Effective mass along ∇y from the ground state's density, in a rectangular lattice with plane group p2mm

In the infinite continuum, H = −∇² + (∇²√ρ)/√ρ has ground state √ρ, where

ρ = 1 + 0.35 C₁ + 0.1 C₂ − 0.5 C₃
C₁ = cos y
C₂ = cos x
C₃ = cos x cos y

The coordinates are the phases of the reciprocal basis vectors, in which ∇² = ∂x² + 0.5∂y². For small k along ∇y the lowest band is φ|k|². Bound φ = m/m*, which is also a mean-field condensate's superfluid fraction at this density.

Bounds are rounded outwards (lower ones down, upper ones up). Percentages come from the printed numbers.

For periodic u, the state √ρ exp(iκ(y + u)) has energy κ²J, where J = ⟨ρ|∇(y + u)|²⟩ is a mean over the cell. The best u is exact to order κ², so φ = min J/0.5. Subdivision and a term-by-term estimate prove 0.05 ≤ ρ ≤ 1.76, so φ ≥ 0.05. By Cauchy–Schwarz, any conserved current also gives a lower bound. A uniform one gives φ ≥ 1/⟨1/ρ⟩ ≥ 0.70, and straight streamlines (Leggett) the mean of each line's harmonic mean, φ ≥ 0.82. At fixed y, ρ averages to 1 + 0.35 cos y, so the best u(y) gives the harmonic mean of that, φ ≤ 0.937.

Any u has a residual r = ∇·ρ∇(y + u), and correcting it would lower J by exactly ⟨r (−∇·ρ∇)⁻¹ r⟩. Replacing ρ there by its extremes puts the minimum between J − R/0.05 and J − R/1.76, where R = ⟨r (−∇²)⁻¹ r⟩. These six waves are needed, with −∇²f = tf:

wave | t | mean square
f₁ = sin y | 0.5 | 1/2
f₂ = cos x sin y | 1.5 | 1/4
f₃ = sin 2y | 2 | 1/2
f₄ = cos x sin 2y | 3 | 1/4
f₅ = cos 2x sin y | 4.5 | 1/4
f₆ = cos 2x sin 2y | 6 | 1/4

∇y·∇C₁ = −0.5 f₁, ∇y·∇C₂ = 0 and ∇y·∇C₃ = −0.5 f₂. So u = 0 has r = −0.175 f₁ + 0.25 f₂ and R = 0.175²×(1/2)/0.5 + 0.25²×(1/4)/1.5 ≈ 0.04104, giving −0.642 ≤ φ ≤ 0.954, which gains nothing from below. Next vary u in f₁ and f₂.

−∇·(C₁∇f₁) = (1/2) f₃
−∇·(C₂∇f₁) = (1/2) f₂
−∇·(C₃∇f₁) = (1/2) f₄
−∇·(C₁∇f₂) = f₄
−∇·(C₂∇f₂) = (1/4) f₁ + (5/4) f₅
−∇·(C₃∇f₂) = (1/4) f₃ + (3/4) f₆

With coefficients c₁ and c₂, J = 0.5 + 0.175 c₁ − 0.125 c₂ + 0.25 c₁² + 0.025 c₁c₂ + 0.375 c₂². Near its minimum, u = −0.36 f₁ + 0.18 f₂ has J ≈ 0.4574 and
r = 0.0005 f₁ − 0.002 f₂ + 0.0855 f₃ − 0.153 f₄ − 0.0225 f₅ + 0.0675 f₆.
Then R ≈ 0.00400 (its largest parts being 49% from f₄, 46% from f₃ and 4.7% from f₆), so 0.75 ≤ φ ≤ 0.92. The best u has the symmetry of ∇y·∇ρ, and all such waves up to a cutoff give:

symmetrized waves in u | J/0.5 ≤ | φ ≥ | φ ≤ | width/(1 − φ) | time
2 with t ≤ 1.5 | 0.92 | 0.75 | 0.92 | 173% | 1 ms
6 with t ≤ 4.5 | 0.906 | 0.871 | 0.905 | 35% | 0.7 ms
14 with t ≤ 12 | 0.9023 | 0.8974 | 0.9021 | 4.8% | 0.8 ms
32 with t ≤ 27 | 0.90170 | 0.90111 | 0.90169 | 0.59% | 0.9 ms
71 with t ≤ 61.5 | 0.901618 | 0.901584 | 0.901617 | 0.034% | 1 ms
157 with t ≤ 139 | 0.90161211 | 0.90161125 | 0.90161208 | 0.00084% | 2 ms

So 1.1091244 ≤ m*/m ≤ 1.1091255. Second order in ρ − 1 gives 1 − 0.04104/0.5, which is provably too high, by about 17% of 1 − φ. Along ∇x, φ lies in [0.9353, 0.9354], so that direction is lighter.

Changing the modulation gives:

ρ | second order | certified φ
1 + 0.175 C₁ + 0.05 C₂ − 0.25 C₃ | 0.9795 | [0.9785, 0.9786]
1 − 0.175 C₁ − 0.05 C₂ + 0.25 C₃ | 0.9795 | [0.9793, 0.9794]
1 + 0.1 C₂ − 0.5 C₃ | 0.9792 | [0.9784, 0.9785]
1 + 0.35 C₁ − 0.5 C₃ | 0.9179 | [0.9079, 0.9080]
1 + 0.35 C₁ + 0.1 C₂ | 0.9388 | [0.9366, 0.9367]